Exactly solvable pieces for the spin-1/2 Heisenberg model on the frustrated bilayer square lattice, J = (1, 1/2, 1)

Spins 1/2 sit on the infinite frustrated bilayer square lattice. Its 2D cell has two sites (A1, A2), and A1(1,0) is A1 shifted by (1,0) cells. Each cell's nine bonds form three symmetry classes:
class 1, J₁ = 1: A1–A1(1,0), A1–A1(0,1), A2–A2(1,0), A2–A2(0,1) (in a layer, making separate nets)
class 2, J₂ = 1/2: A1–A2 (rungs, making dimers)
class 3, J₃ = 1: A1–A2(1,0), A1–A2(−1,0), A1–A2(0,1), A1–A2(0,−1) (diagonals between the layers, making separate nets)
H = Σ J Sᵢ·Sⱼ counts each bond once, with ħ = 1. Bound the ground-state energy per site, e.

Decimal bounds are rounded outwards (lower ones down, upper ones up). Gaps and percentages come from the printed numbers.

Let cₖ be the mean of ⟨S·S⟩ over class k. The classes have 2, 1/2 and 2 bonds per site, so e = 2c₁ + (1/4)c₂ + 2c₃. An operator inequality on a small piece, averaged over its symmetry copies, constrains c₁, c₂ and c₃ in any state. Minimizing e under such constraints gives a lower bound. A piece's sites are numbered as listed, and a sum of spins shares its letter with its quantum number.

Single bonds allow −3/4 ≤ c₁, c₂, c₃ ≤ 1/4, so e ≥ −51/16, with the optimum c = (−3/4, −3/4, −3/4).

Stars.
(a) On the eight-arm star {A1, A1(1,0), A1(−1,0), A1(0,1), A1(0,−1), A2(1,0), A2(−1,0), A2(0,1), A2(0,−1)}, K = S₂+…+S₉ and T = S₁+K give S₁·K = (1/2)T(T+1) − (1/2)K(K+1) − 3/8, with minimum −5/2 at (K, T) = (4, 7/2) (next −2 at (3, 5/2), then −3/2 at (2, 3/2)). Its bonds 1–2, 1–3, 1–4, 1–5 (class 1) and 1–6, 1–7, 1–8, 1–9 (class 3) give 4c₁ + 4c₃ ≥ −5/2, which the last optimum's −6 violates.
(b) On the nine-arm star {A1, A2, A1(1,0), A1(−1,0), A1(0,1), A1(0,−1), A2(1,0), A2(−1,0), A2(0,1), A2(0,−1)}, K = S₂+…+S₁₀ and T = S₁+K give S₁·K = (1/2)T(T+1) − (1/2)K(K+1) − 3/8, with minimum −11/4 at (K, T) = (9/2, 4) (next −9/4 at (7/2, 3), then −7/4 at (5/2, 2)). Its bonds 1–3, 1–4, 1–5, 1–6 (class 1), 1–2 (class 2) and 1–7, 1–8, 1–9, 1–10 (class 3) give 4c₁ + c₂ + 4c₃ ≥ −11/4, which the last optimum's −27/4 violates.
By (a) and (b), e = (1/4)(4c₁ + 4c₃) + (1/4)(4c₁ + c₂ + 4c₃) ≥ −5/8 − 11/16 = −21/16, now at c = (−1/4, −1/4, −3/8).

Simplices.
(c) On the triangle {A1, A2, A2(1,0)}, T = S₁+S₂+S₃ gives S₁·S₂ + S₁·S₃ + S₂·S₃ = (1/2)T(T+1) − 9/8, with minimum −3/4 at T = 1/2 (next 3/4 at 3/2). Its bonds 2–3 (class 1), 1–2 (class 2) and 1–3 (class 3) give c₁ + c₂ + c₃ ≥ −3/4, which the last optimum's −7/8 violates.
By (a) and (c), e = (7/16)(4c₁ + 4c₃) + (1/4)(c₁ + c₂ + c₃) ≥ −35/32 − 3/16 = −41/32, now at c = (−1/4, −1/8, −3/8).

Complete multipartite pieces.
(d) On the square {A1, A1(1,0), A2, A2(1,0)} (opposite corners first), K = S₁+S₂, L = S₃+S₄ and T = K+L give K·L = (1/2)T(T+1) − (1/2)L(L+1) − (1/2)K(K+1), with minimum −2 at (K, L, T) = (1, 1, 0) (next −1 at (1, 1, 1)). Its bonds 1–3, 2–4 (class 2) and 1–4, 2–3 (class 3) give 2c₂ + 2c₃ ≥ −2, which the last optimum's −1 satisfies.
They gain nothing, as c = (−1/4, −1/8, −3/8) still satisfies all 9 inequalities kept for these pieces. The others aren't listed here.

Pieces with weighted inner bonds.
(e) On the four-triangle windmill {A1, A1(1,0), A2(1,0), A1(−1,0), A2(−1,0), A1(0,1), A2(0,1), A1(0,−1), A2(0,−1)}, K = S₂+S₃, L = S₄+S₅, M = S₆+S₇, N = S₈+S₉, P = K+L+M+N and T = S₁+P give 2S₁·P + S₈·S₉ + S₆·S₇ + S₄·S₅ + S₂·S₃ = T(T+1) − P(P+1) + (1/2)N(N+1) + (1/2)M(M+1) + (1/2)L(L+1) + (1/2)K(K+1) − 15/4, with minimum −4 at (K, L, M, N, P, T) = (0, 0, 0, 1, 1, 1/2), (0, 0, 1, 1, 2, 3/2), (0, 1, 1, 1, 3, 5/2) and (1, 1, 1, 1, 4, 7/2) (next −3), up to swapping like groups of sites. Its four class-1, four class-2 and four class-3 bonds, counted with their weights, give 8c₁ + 4c₂ + 8c₃ ≥ −4, which the last optimum's −11/2 violates.
By (a) and (e), e = (3/8)(4c₁ + 4c₃) + (1/16)(8c₁ + 4c₂ + 8c₃) ≥ −15/16 − 1/4 = −19/16, now at c = (−3/8, 1/4, −1/4).

Trial states give upper bounds.
Put the whole cell up, reversing with each step along the first or second axis. Then 4 of 4, 0 of 1 and 4 of 4 bonds are antiparallel, so c = (−1/4, 1/4, −1/4) and e ≤ −15/16 = −0.9375.
On each antiparallel bond, with i up and j down, now apply exp(−2iθ SˣᵢSʸⱼ), and write s = sin θ, u = cos θ. These gates commute, and a partner of spin S shortens a site's mean spin by u^(2S). Summing 2S over a site's partners gives m = 8. With g = uᵐ⁻¹, a gated bond's ⟨S·S⟩ is multiplied by gᵢgⱼ + s(gᵢ + gⱼ), and any other's by u^(2S) for each partner that its ends don't share:
  c₁ = −(1/4)u¹⁴ − (1/2)su⁷
  c₂ = 1/4
  c₃ = −(1/4)u¹⁴ − (1/2)su⁷
At s = 0.13, c ≈ (−0.2831, 0.25, −0.2831) and e ≤ −1.0699.

Each row keeps the pieces above it, except in the last column. Gaps run from the exact fractions above to the −1.0699 of the gated state, relative to its magnitude.
pieces added | inequalities kept for these pieces (the strongest for each left side) | e ≥ | gap | e ≥ from these and single bonds
single bonds | 6 | −3.1875 | 198% | −3.1875
stars | 19 | −1.3125 | 23% | −1.3125
simplices | 1 | −1.2813 | 20% | −1.9375
complete multipartite pieces | 9 | −1.2813 | 20% | −1.4219
pieces with weighted inner bonds | 91 | −1.1875 | 11% | −1.1875
The last column also rests on:
  2c₁ + 2c₂ ≥ −2, from equal weights on the square {A1, A2(1,0), A2, A1(1,0)} (opposite corners first)
  8c₁ + 8c₃ ≥ −5, from equal weights on the complete bipartite graph of 2 + 8 sites {A1, A2, A1(1,0), A1(−1,0), A1(0,1), A1(0,−1), A2(1,0), A2(−1,0), A2(0,1), A2(0,−1)}
  for simplices, e = (7/4)(−c₂) + 2(c₁ + c₂ + c₃) ≥ −7/16 − 3/2 = −31/16
  for complete multipartite pieces, e = (1/16)(2c₂ + 2c₃) + (1/16)(2c₁ + 2c₂) + (15/64)(8c₁ + 8c₃) ≥ −1/8 − 1/8 − 75/64 = −91/64
  for pieces with weighted inner bonds, e = (3/4)(−c₂) + (1/4)(8c₁ + 4c₂ + 8c₃) ≥ −3/16 − 1 = −19/16
Of the inequalities kept in all rows together, 113 aren't printed above, as no bound in the table needs them.

So −1.1875 ≤ e ≤ −1.0699. The gated state leaves slack 0.2352 in (a) and 0.4704 in (e). Multiplied by 3/8 and 1/16, that is 75% and 25% of the gap of 0.1176. With e ≤ −1.0699, single bonds and the lettered inequalities force c₁ ≤ 0.204; c₂ ≥ 0.093; c₃ ≤ 0.204.

Varying J₃ alone also uses:
  4c₁ ≥ −3/2, from equal weights on the four-arm star {A1, A1(1,0), A1(−1,0), A1(0,1), A1(0,−1)}
  4c₃ ≥ −3/2, from equal weights on the four-arm star {A1, A2(1,0), A2(−1,0), A2(0,1), A2(0,−1)}
  20c₁ + 5c₂ + 4c₃ ≥ −31/4, from weights 5 (1–2, 1–3, 1–4, 1–5, 1–6) and 1 (2–3, 2–4, 2–5, 2–6) on the 6-site piece {A1, A2, A1(1,0), A1(−1,0), A1(0,1), A1(0,−1)}
The bound is then a broken line:
J₃ | optimal c | e ≥
0 to 1/10 | (−3/8, −1/4, 1/4) | −13/16 + (1/2)J₃
1/10 to 1/4 | (−3/8, 1/12, −1/6) | −35/48 − (1/3)J₃
1/4 to 1 | (−3/8, 1/4, −1/4) | −11/16 − (1/2)J₃
1 to 2 | (−1/4, 1/4, −3/8) | −7/16 − (3/4)J₃